Certified correlations of a spin-½ Heisenberg strip with three sites and one pentagon per cell

Each cell n ∈ ℤ has spins aₙ, bₙ and cₙ of length ½ (ħ = 1), and

H = Σₙ [aₙ·bₙ + aₙ·cₙ + cₙ·aₙ₊₁ + bₙ·bₙ₊₁].

Bound the mean of O = cₙ·cₙ₊₁, averaged over n, in every ground state, and then other correlations.

Bounds, including those on probabilities, are rounded outwards (lower ones down, upper ones up). Widths and probabilities come from the printed bounds.

The spectrum of O runs from −0.75 to 0.25. A matrix-product state of bond dimension χ = 48 has energy at most U = −1.3958 per cell. A ground state of H is a trial state for H + tΣₙO, so if that operator's energy is at least L(t), then t⟨O⟩ ≥ L(t) − U.

For t = 0.5, that operator is the sum of the translates of

K = 0.6 a₂·b₂ + 0.4 a₃·b₃ + 0.65 a₂·c₂ + 0.35 a₃·c₃ + 0.35 c₁·a₂ + 0.65 c₂·a₃ + 0.45 b₁·b₂ + 0.55 b₂·b₃ + 0.3 c₁·c₂ + 0.2 c₂·c₃.

The lowest sectors of K begin at −1.426 for total spin 0, −1.424 for 1 and −1.185 for 2. So ⟨O⟩ ≥ (−1.426 + 1.3958)/0.5 ≥ −0.061.

Averaged over translations, any state's density matrix on the consecutive sites a₁, b₁, c₁, a₂, b₂, c₂, a₃, b₃, c₃, a₄, b₄ (written a₁…b₄) has equal marginals on its first and last eight spins. Minimizing the energy over all such matrices, at round values of t picked with hindsight from the optimization below, gives:

t | L(t) | ⟨O⟩
−10 | −3.829 | ≤ 0.244
−5 | −2.600 | ≤ 0.241
−2 | −1.888 | ≤ 0.247
0.2 | −1.4223 | ≥ −0.133
0.5 | −1.376 | ≥ 0.039
1 | −1.438 | ≥ −0.043

With t optimized for each side, and shown rounded, the interval closes as follows. Each row rests on separate certificates, which are not printed. At infinite t, H drops out, which leaves a bound on O alone, such as an end of its spectrum. Any |t| of 100 or more is also shown as infinite. Widths are fractions of the operator's spectral range.

best cluster tried of each length, by L(0) | L(0) | best t (lower, upper) | ⟨O⟩ | width | time
a₁…c₂ | −1.781 | 0.7794, −∞ | −0.244 to 0.25 | 49% | 0.08 s
b₁…b₃ | −1.557 | 0.668, −∞ | −0.010 to 0.25 | 26% | 0.1 s
b₁…c₃ | −1.493 | 0.6518, −∞ | 0.016 to 0.25 | 23% | 0.2 s
a₁…c₃ | −1.480 | 0.66378, −13 | 0.026 to 0.25 | 22% | 0.2 s
c₁…c₄ | −1.460 | 0.633, −4.3 | 0.046 to 0.242 | 20% | 0.5 s
a₁…b₄ | −1.459 | 0.6315, −4.2 | 0.052 to 0.241 | 19% | 2 s

Without any U, a₁…b₄ allows −0.501 to 0.25; with U = −0.832 (χ = 1), −0.501 to 0.25; with U = −1.199 (χ = 2), −0.225 to 0.25; with U = −1.353 (χ = 4), −0.014 to 0.248; with U = −1.38 (χ = 8), 0.027 to 0.244.

The same method bounds other means. The last two columns, from the density matrix that gives L(0) and from the trial state, are uncertified.

operator | spectral range | proved on a₁…b₄ | width | at L(0) | trial state
aₙ·bₙ | 1 | −0.265 to 0.016 | 28% | −0.094 | −0.148
aₙ·cₙ | 1 | −0.706 to −0.092 | 61% | −0.443 | −0.419
bₙ·bₙ₊₁ | 1 | −0.501 to −0.348 | 15% | −0.479 | −0.410
bₙ·cₙ | 1 | −0.159 to 0.158 | 32% | 0.006 | 0.029
bₙ·aₙ₊₁ | 1 | −0.056 to 0.150 | 21% | 0.059 | 0.045
aₙ·aₙ₊₁ | 1 | 0.053 to 0.234 | 18% | 0.173 | 0.150
cₙ·cₙ₊₁ | 1 | 0.052 to 0.241 | 19% | 0.188 | 0.175
bₙ·cₙ₊₁ | 1 | −0.174 to 0.109 | 28% | −0.023 | −0.004
cₙ·aₙ₊₂ | 1 | −0.340 to 0.043 | 38% | −0.174 | −0.133

These averages over n have consequences. The spins bₙ and bₙ₊₁ are entangled for at least some n, as −0.348 < −0.25, the limit for separable states, and form a singlet with mean probability 59.8 to 75.1%. The signs of ⟨aₙ·bₙ⟩, ⟨bₙ·cₙ⟩, ⟨bₙ·aₙ₊₁⟩, ⟨bₙ·cₙ₊₁⟩ and ⟨cₙ·aₙ₊₂⟩ stay open.